Ground-state bootstrap of a triangle of quartic oscillators

On the whole of ℝ³, with ħ = 1, H = ½(p_x² + p_y² + p_z²) + V and
  V = 0.5(x² + y² + z²) + 0.1(x⁴ + y⁴ + z⁴) + (xy + xz + yz).
Bound the ground energy E₀ on both sides.

Bounds, including derived ones, are rounded outwards (lower ones down, upper ones up). Widths, growth factors and percentages come from the printed numbers, and keep two significant digits.

Expanded, V = 0.1x⁴ + 0.1y⁴ + 0.1z⁴ + 0.5x² + xy + xz + 0.5y² + yz + 0.5z². The ground state is invariant under (x, y, z) → (−x, −y, −z), (y, z) → (z, y) and (x, y) → (y, x). The partial derivatives of V are
  V_x = 0.4x³ + x + y + z
  V_y = 0.4y³ + x + y + z
  V_z = 0.4z³ + x + y + z
Stationarity, ⟨[H, O]⟩ = 0, gives
  O = xp_x: ⟨p_x²⟩ = 0.4⟨x⁴⟩ + ⟨x²⟩ + ⟨xy⟩ + ⟨xz⟩
So E₀ = ⟨ε⟩, with ε = 0.3x⁴ + 0.3y⁴ + 0.3z⁴ + x² + 2xy + 2xz + y² + 2yz + z².

Every state has ⟨O†O⟩ ≥ 0, and the ground state also has ⟨O†[H, O]⟩ ≥ 0, as O cannot lower its energy. For O = ∂_x + W, with a polynomial W, these are ⟨P⟩ ≥ 0 and ⟨N⟩ ≥ 0, where
  P = xV_x + W² − W_x, N = ½V_xx − 2WV_x + 0.5|∇W|², and likewise in the other variables.

From below:
  O = ∂_x + x + 0.4y + 0.4z: P₁ = 0.4x⁴ + 2x² + 1.8xy + 1.8xz + 0.16y² + 0.32yz + 0.16z² − 1
  O = ∂_y + 0.4x + y + 0.4z: P₂ = 0.4y⁴ + 0.16x² + 1.8xy + 0.32xz + 2y² + 1.8yz + 0.16z² − 1
  O = ∂_z + 0.4x + 0.4y + z: P₃ = 0.4z⁴ + 0.16x² + 0.32xy + 1.8xz + 0.16y² + 1.8yz + 2z² − 1
  ε − 0.5P₁ − 0.5P₂ − 0.5P₃ = 0.1x⁴ + 0.1y⁴ + 0.1z⁴ − 0.16x² + 0.04xy + 0.04xz − 0.16y² + 0.04yz − 0.16z² + 1.5
This equals 1.264 + vᵀGv, where the positive pivots of G's Gaussian elimination show that it is a sum of squares:
  v = (z², yz, y², xz, xy, x², 1), G = [0.1, 0, −0.0061, 0, −0.0106, −0.0061, −0.08; 0, 0.0122, 0, 0.0106, 0.0106, −0.0106, 0.02; −0.0061, 0, 0.1, −0.0106, 0, −0.0061, −0.08; 0, 0.0106, −0.0106, 0.0122, 0.0106, 0, 0.02; −0.0106, 0.0106, 0, 0.0106, 0.0122, 0, 0.02; −0.0061, −0.0106, −0.0061, 0, 0, 0.1, −0.08; −0.08, 0.02, −0.08, 0.02, 0.02, −0.08, 0.236], pivots ≈ 0.10, 0.012, 0.10, 0.0019, 9.2×10⁻⁴, 0.044, 0.0073
Hence E₀ ≥ 1.264.

From above:
  O = ∂_x + 1.5x: N₄ = −1.2x⁴ − 2.4x² − 3xy − 3xz + 1.625
  O = ∂_y + 1.5y: N₅ = −1.2y⁴ − 3xy − 2.4y² − 3yz + 1.625
  O = ∂_z + 1.5z: N₆ = −1.2z⁴ − 3xz − 3yz − 2.4z² + 1.625
  −ε − 0.34N₄ − 0.34N₅ − 0.34N₆ = 0.108x⁴ + 0.108y⁴ + 0.108z⁴ − 0.184x² + 0.04xy + 0.04xz − 0.184y² + 0.04yz − 0.184z² − 1.6575
This equals −1.95 + vᵀGv:
  v = (z², yz, y², xz, xy, x², 1), G = [0.108, 0, −0.006, 0, −0.01, −0.006, −0.092; 0, 0.012, 0, 0.01, 0.01, −0.01, 0.02; −0.006, 0, 0.108, −0.01, 0, −0.006, −0.092; 0, 0.01, −0.01, 0.012, 0.01, 0, 0.02; −0.01, 0.01, 0, 0.01, 0.012, 0, 0.02; −0.006, −0.01, −0.006, 0, 0, 0.108, −0.092; −0.092, 0.02, −0.092, 0.02, 0.02, −0.092, 0.2925], pivots ≈ 0.11, 0.012, 0.11, 0.0027, 0.0018, 0.071, 0.017
Hence E₀ ≤ 1.95.

Give weight 1 to x, y and z and weight 2 to each momentum. Both conditions, for all O up to a total weight, and stationarity, for products of two such O, form a semidefinite program in the moments. Its least and greatest ⟨H⟩ bound E₀, and its duals are checked exactly. The width between the bounds is relative to the zero-point energy, E₀ − min V ≈ 1.49.

constraints | free moments | lower | upper | width | seconds
⟨V⟩ with position moments only | 6 | −0.0001 | none | — | 0.05
weight 2, without ⟨O†[H, O]⟩ ≥ 0 | 6 | 1.28 | none | — | 0.05
weight 2 (13 operators) | 6 | 1.28 | 1.83 | 0.37 | 0.08
weight 3 (32 operators) | 15 | 1.4869 | 1.506 | 0.013 | 0.2
weight 4 (71 operators) | 29 | 1.4882245 | 1.48839 | 1.1×10⁻⁴ | 0.9
weight 5 (140 operators) | 54 | 1.48823238 | 1.48823262 | 1.6×10⁻⁷ | 5

Trial states give E₀ ≤ 1.68 (Hartree product) and E₀ ≤ 1.48823240 (24 oscillator states a variable). The bootstrap's upper bound passes the first at weight 3.

With constraints left out at weight 4, each bound's distance from the opposite end of the best interval, [1.48823238, 1.48823240], grows by the factor in brackets:

restriction | lower | upper
momenta appear in no product | 1.4843 (×500) | 1.70 (×1300)
no product of two momenta | 1.488180 (×6.6) | 1.48846 (×1.4)
no O above weight 2 mixes variables | 1.48762 (×78) | 1.4903 (×13)
⟨O†O⟩ only without momenta | 1.35 (×17000) | 1.509 (×130)
⟨O†O⟩ only to weight 3 | 1.48732 (×120) | 1.4927 (×28)

The same constraints bound other means. The further columns are uncertified.

mean of | certified at weight 4 | a loose optimum at weight 2, without ⟨O†[H, O]⟩ ≥ 0 | Hartree product state
x² | [0.52765, 0.52825] | 0.72 | 0.41
xy | [−0.13205, −0.13174] | −0.22 | 0 within 10⁻⁴
x⁴ | [0.77300, 0.77326] | 0.51 | 0.49
p_x² | [0.57337, 0.57346] | 0.48 | 0.61

The covariance of x and y is in [−0.13205, −0.13174], so they are anticorrelated. O = y − z + 0.02xy² − 0.02xz² − 0.03y³ + 0.02y²z − 0.02yz² + 0.03z³ has zero mean, ⟨O[H, O]⟩ ≤ 0.8747 and ⟨O²⟩ ≥ 1.1592, so E₁ − E₀ ≤ 0.755 (diagonalization gives 0.753). A Gaussian with variances 0.41, 0.41 and 0.41 gives E₀ ≤ 1.681, above the best upper bound by 13% of the zero-point energy.